Moment bounds for two spin-1 ions joined by a ligand at 95°

The cluster has six orbitals and eight electrons, with model parameters in eV:
- ions A and B: orbitals d₁ and d₂ at ε = −11; U = 8, J = 1
- ligand L: orbitals x and y at ε = −6; U = 4, J = 1.2
Each atom has Σ εᵢnᵢ + U Σ nᵢ↑nᵢ↓, plus Kanamori's (U − 5J/2)nᵢnⱼ − 2J Sᵢ·Sⱼ + J(c†ᵢ↑c†ᵢ↓cⱼ↓cⱼ↑ + h.c.) for each pair of its orbitals. The hopping −t Σσ (c†ᵢσ cⱼσ + h.c.) has t = 0.88 for A(d₁)–L(x); t = −0.88 for B(d₁)–L(x); t = 0.81 for A(d₁)–L(y) and B(d₁)–L(y).

E(S) is this finite model's lowest energy with total spin S, measured from −46 eV, the rounded minimum without hopping. Do high-degree operators on single atoms or bilinears between atoms give the better lower bound?

Bounds are rounded outwards (lower ones down, upper ones up). Gaps and percentages come from the printed numbers, and those marked ≤ are rounded up.

Writing n(s) for n electrons with spin s, the interacting atoms have these lowest energies at and near their fillings:
- A and B: 1(1/2) at −11; 2(0) at −15; 2(1) at −17; 3(1/2) at −14
- L: 2(0) at −9.2; 2(1) at −11.6; 3(1/2) at −12; 4(0) at −12

Without hopping, a lowest state has 2(1) on A, 4(0) on L and 2(1) on B, at −17 − 12 − 17. With it, numerical eigenvectors give E(0) ≤ −0.81884, E(1) ≤ −0.82327 and E(2) ≤ −0.83197. For certified lower bounds we minimize ⟨H⟩ over symmetric moments that make ⟨X†Y⟩ positive semidefinite for X and Y in one list for the whole cluster, in a state annihilated by Σnᵢ − 8, by the total Sᶻ − S and S⁺, and by operators that lead to an impossible sector. The list always has 1, c, c† and the bilinears within each atom.

One route adds the bilinears between atoms, which gives the D, Q and G conditions. The other makes each interacting atom's density matrix positive, and adds the spin-½ parts of its cubic operators c†cc and quintic ones c†c†ccc, with adjoints, in which just one orbital, a hopping one, appears an odd number of times. For example, with A's orbitals numbered in order, the commutator of c₁↑ with that atom's energy is −11c₁↑ + 8n₁↓c₁↑ + 5n₂↑c₁↑ + 6n₂↓c₁↑ − S⁻₂c₁↓ + c†₁↓c₂↓c₂↑. Spin dressing adds Sᶻc↑ + S⁻c↓, with an ion's spin and another atom's hopping electron.

constraints | moments for each S | seconds | E(0) ≥ | E(1) ≥ | E(2) ≥ | gap/|E(1)|
atomic density matrices | 87, 173, 173 | 0.3 | −1.010 | −0.991 | −0.8365 | 20%
those + cubic | 207, 413, 413 | 1.5 | −0.9027 | −0.8809 | −0.83198 | 7.0%
those + cubic + quintic | 487, 973, 973 | 8.4 | −0.8885 | −0.8757 | −0.83198 | 6.4%
DQG | 153, 354, 354 | 0.7 | −0.8234 | −0.82330 | −0.83198 | ≤0.01%
DQG + atomic density matrices | 163, 371, 371 | 1.9 | −0.8234 | −0.82330 | −0.83198 | ≤0.01%
both routes | 523, 1091, 1091 | 17 | −0.8233 | −0.82330 | −0.83198 | ≤0.01%
both + spin dressing | 636, 1343, 1343 | 24 | −0.81928 | −0.82330 | −0.83198 | ≤0.01%

For the triplet, which hopping takes down to −0.823 eV, DQG ends within 0.03 meV, while the atomic route leaves 52.43 meV. The trial states put the triplet 8.7 meV above the quintet, and the table proves at least 8.67 meV. These are some uncertified optimal moments for S = 1, each rounded on its own, where a hop is Σσ (c†c + h.c.).

mean of | first row | with cubic | DQG | last row | trial state, symmetrized
electrons in A(d₁) | 1.000 | 1.068 | 1.103 | 1.103 | 1.103
electrons in A(d₂) | 1.165 | 1.058 | 1.000 | 1.000 | 1.000
electrons in L(x) | 1.749 | 1.861 | 1.888 | 1.888 | 1.888
electrons in L(y) | 1.922 | 1.888 | 1.905 | 1.905 | 1.905
electrons in B(d₁) | 1.000 | 1.068 | 1.103 | 1.103 | 1.103
electrons in B(d₂) | 1.165 | 1.058 | 1.000 | 1.000 | 1.000
spin squared on A | 1.794 | 1.843 | 1.871 | 1.871 | 1.871
spin squared on B | 1.794 | 1.843 | 1.871 | 1.871 | 1.871
hop A(d₁)–L(x) | 0.861 | 0.517 | 0.449 | 0.449 | 0.449
hop A(d₁)–L(y) | 0.286 | 0.449 | 0.409 | 0.409 | 0.409
hop L(x)–B(d₁) | −0.861 | −0.517 | −0.449 | −0.449 | −0.449
hop L(y)–B(d₁) | 0.286 | 0.449 | 0.409 | 0.409 | 0.409
spin product of A and B | −0.786 | −0.837 | −0.903 | −0.903 | −0.903

Scaling every hopping changes the comparison as follows, leaving out S = 2 (within 1 meV throughout).

S | factor | E(S) ≤ | with cubic | gap | DQG | gap
0 | 0.25 | −0.058884 | −0.05942 | 0.91% | −0.058920 | 0.061%
0 | 0.5 | −0.22773 | −0.2353 | 3.3% | −0.22821 | 0.21%
0 | 2 | −2.5595 | −3.093 | 21% | −2.5823 | 0.89%
0 | 4 | −9.7044 | −9.856 | 1.6% | −9.7422 | 0.39%
1 | 0.25 | −0.058917 | −0.05929 | 0.63% | −0.058919 | ≤0.01%
1 | 0.5 | −0.22819 | −0.2334 | 2.3% | −0.22820 | ≤0.01%
1 | 2 | −2.58219 | −2.976 | 15% | −2.58239 | ≤0.01%
1 | 4 | −8.3690 | −8.853 | 5.8% | −8.3927 | 0.28%